The 6fπ level of FeH²⁶⁺ at R = 2.5 bohr

An electron in ℝ³ has H = −½Δ − 26/r_A − 1/r_B in atomic units, with A and B fixed 2.5 apart. In ξ = (r_A+r_B)/2.5 and η = (r_B−r_A)/2.5, 6fπ has axial angular momentum m = 1, 2 nodes in ξ and 2 nodes in η. We enclose the 6fπ eigenvalue E.

Bounds are rounded outwards (lower ones down, upper ones up). Gaps and percentages come from the printed numbers, unless stated otherwise.

At R = 0 the level is the 6f state of charge 27, at −81/8. 4pπ, 5dπ and 6fπ never cross, so at large R they end at −169/8 (n = 4 on A), −338/25 (n = 5 on A) and −169/18 (n = 6 on A), 6fπ with parabolic numbers n₁ = 2, n₂ = 2. The multipole series −169/18 − 1/R + 315/(338R³) estimates −9.729, without proof.

With E = −(8/25)p², 2r_Ar_B(H−E) splits into
X = −∂(ξ²−1)∂ + 1/(ξ²−1) + p²(ξ²−1) − 67.5ξ on ξ > 1 and Y = −∂(1−η²)∂ + 1/(1−η²) + p²(1−η²) − 62.5η on |η| < 1.
Let α be X's third eigenvalue, and β Y's third. Both grow with p, and they cancel at the p of 6fπ. So any p and λ with α ≥ λ ≥ −β prove E ≥ −(8/25)p², and the reverse inequalities prove the reverse.

For a lower bound take p = 5.6 and λ = −18.5, and put ν = 67.5/2p = 675/112 and x = 11.2(ξ−1). Expand in Laguerre functions, f = √x e^(−x/2) Σ cₖLₖ⁽¹⁾(x), whose squared norms go as the binomials C(k+1,1). X is the diagonal 22.4(k+1) − ν(ν−1) − 67.5, plus D†D with D = x d/dx + x/2 − 563/112, minus 5.6/(x+22.4). D†D is a sum of squares that link neighbouring k. The last term is −1/4 plus more squares, since f²x/(x+22.4) is the minimum of (f−d)² + xd²/22.4 over a second series d with coefficients dₖ. Dropping the squares that reach k ≥ 4 can only lower X + 18.5. It leaves a diagonal tail ≥ 32.4 and this form, exact in the proof and rounded here:
−57.15c₀² − 69.49c₁² − 37.04c₂² + 40.22c₃² + (4.527c₀ + 2c₁)² + 2(3.527c₁ + 3c₂)² + 3(2.527c₂ + 4c₃)² + 0.25(c₀ − d₀)² + 0.5(c₁ − d₁)² + 0.75(c₂ − d₂)² + (c₃ − d₃)² + 0.02232(d₀ − d₁)² + 0.06696(d₁ − d₂)² + 0.1339(d₂ − d₃)².
Gaussian elimination, here and below on the exact form, gives the pivots 0.272 (d₀), −36.6 (c₀), 0.587 (d₁), −38.3 (c₁), 0.943 (d₂), 11.9 (c₂), 1.11 (d₃), 11.5 (c₃). Each negative one counts an eigenvalue under λ, and with 2 negative pivots, α ≥ −18.5.

On series Σ (2l+1)uₗPₗ⁽¹⁾(η) of associated Legendre functions, Y − 18.5 has the form Σ C(l+1,2)[(2l+1)(l²+l−81)uₗ² + 62.5(l+2)(uₗ−uₗ₊₁)² + 31.36(l+2)(l+3)(uₗ−uₗ₊₂)²/(2l+3)]. Dropping the squares that reach l ≥ 11 leaves a tail ≥ 51 and this symmetric 10×10 band matrix:
l | diagonal | to l+1 | to l+2 | pivot
1 | 25.76 | −187.5 | −75.26 | 25.8
2 | 81.3 | −750 | −268.8 | −1283
3 | 429.5 | −1875 | −627.2 | 1522
4 | 1601 | −3750 | −1197 | −31.2
5 | 4551 | −6563 | −2026 | 628245
6 | 10774 | −10500 | −3161 | 14558
7 | 22425 | −15750 | −4649 | 15584
8 | 42439 | −22500 | −6536 | 21156
9 | 65781 | −30938 | – | 27748
10 | 70969 | – | – | 12607
With 2 negative pivots, β ≥ 18.5 and E ≥ −(8/25)(5.6)² ≥ −10.04.

For an upper bound keep every square, but set the coefficients with k ≥ 4 or l ≥ 11 to zero, which can only raise α and β. At p = 5.5, λ = −19.6 and ν = 135/22, X + 19.6 gives
−57.67c₀² − 71.34c₁² − 41.01c₂² + 33.33c₃² + (4.636c₀ + 2c₁)² + 2(3.636c₁ + 3c₂)² + 3(2.636c₂ + 4c₃)² + 4(1.636c₃)² + 0.25(c₀ − d₀)² + 0.5(c₁ − d₁)² + 0.75(c₂ − d₂)² + (c₃ − d₃)² + 0.02273(d₀ − d₁)² + 0.06818(d₁ − d₂)² + 0.1364(d₂ − d₃)² + 0.2273d₃²,
with pivots 0.273 (d₀), −36.2 (c₀), 0.589 (d₁), −38.4 (c₁), 0.947 (d₂), 10.3 (c₂), 1.34 (d₃), −4.18 (c₃), so α < −19.6. Y − 19.6 gives Σ C(l+1,2)[(2l+1)(l²+l−82.1)uₗ² + 62.5(l+2)(uₗ−uₗ₊₁)² + 30.25(l+2)(l+3)(uₗ−uₗ₊₂)²/(2l+3)]:
l | diagonal | to l+1 | to l+2 | pivot
1 | 19.8 | −187.5 | −72.6 | 19.8
2 | 55.29 | −750 | −259.3 | −1720
3 | 358.4 | −1875 | −605 | 1293
4 | 1450 | −3750 | −1155 | −637
5 | 4276 | −6563 | −1955 | 36153
6 | 10319 | −10500 | −3049 | 12339
7 | 21727 | −15750 | −4484 | 12837
8 | 41423 | −22500 | −6305 | 14516
9 | 73233 | −30938 | – | 14128
10 | 122001 | – | – | −14609
With 3 negative pivots, β < 19.6 and E < −9.68.

Keeping N Laguerre and L Legendre terms, and tuning p, gives these bounds on E. The spreads are the distances between the two bounds on α, and on β, at the true p.
N | L | α spread | β spread | lower | upper | gap/(−E) | time
0 | 0 | – | – | −35.0 | none | – | 7 ms
4 | 4 | 0.3 | 73 | −20.2 | −5.9 | 147% | 9 ms
4 | 6 | 0.3 | 39 | −15.8 | −8.2 | 78% | 9 ms
4 | 8 | 0.3 | 9 | −10.8 | −9.4 | 14% | 8 ms
4 | 10 | 0.3 | 1 | −9.92 | −9.70 | 2.3% | 10 ms
5 | 12 | 0.0009 | 0.03 | −9.7471 | −9.7431 | 0.041% | 9 ms
5 | 14 | 0.0009 | 0.0003 | −9.74372 | −9.74355 | 0.0017% | 10 ms
6 | 16 | 6×10⁻⁷ | 1×10⁻⁶ | −9.74360578 | −9.74360553 | 2.6×10⁻⁶% | 10 ms
The first row, with no squares, solves 12p + 33.75/p − 1139.0625/p² = 118.25. With long cuts but one whole group of squares omitted, the bound is −17.9 without 62.5(1−η) (84% too low), −14.2 without p²(1−η²) (46% too low), −11.4 without D†D (17% too low) and −9.7505 without the differences of the dₖ (0.071% too low). The estimate −9.729 was 0.15% too high.

Uncertified, the eigenfunctions of X and Y for 6fπ have ⟨ξ⟩ = 1.577, ⟨ξ²⟩ = 2.711, ⟨η⟩ = 0.538 and ⟨η²⟩ = 0.377. So ⟨1/r_A⟩ = (4/5)(1.577 + 0.538)/(2.711 − 0.377) = 0.725, ⟨1/r_B⟩ = (4/5)(1.577 − 0.538)/(2.711 − 0.377) = 0.356. Their unrounded values give ⟨−½Δ⟩ = 9.46 and, by the virial theorem, dE/dR = 0.11.

Going through the components of 6f, cuts that reach a gap of 0.01% before rounding give:
level | ξ, η nodes | p | N | L | E
6fσ | 2, 3 | 5.5 | 5 | 15 | [−9.7890, −9.7880]
6fπ | 2, 2 | 5.5 | 5 | 13 | [−9.7441, −9.7435]
6fδ | 2, 1 | 5.5 | 5 | 12 | [−9.7100, −9.7097]
6fφ | 2, 0 | 5.5 | 5 | 10 | [−9.6837, −9.6834]
This proves 6fσ < 6fπ < 6fδ < 6fφ.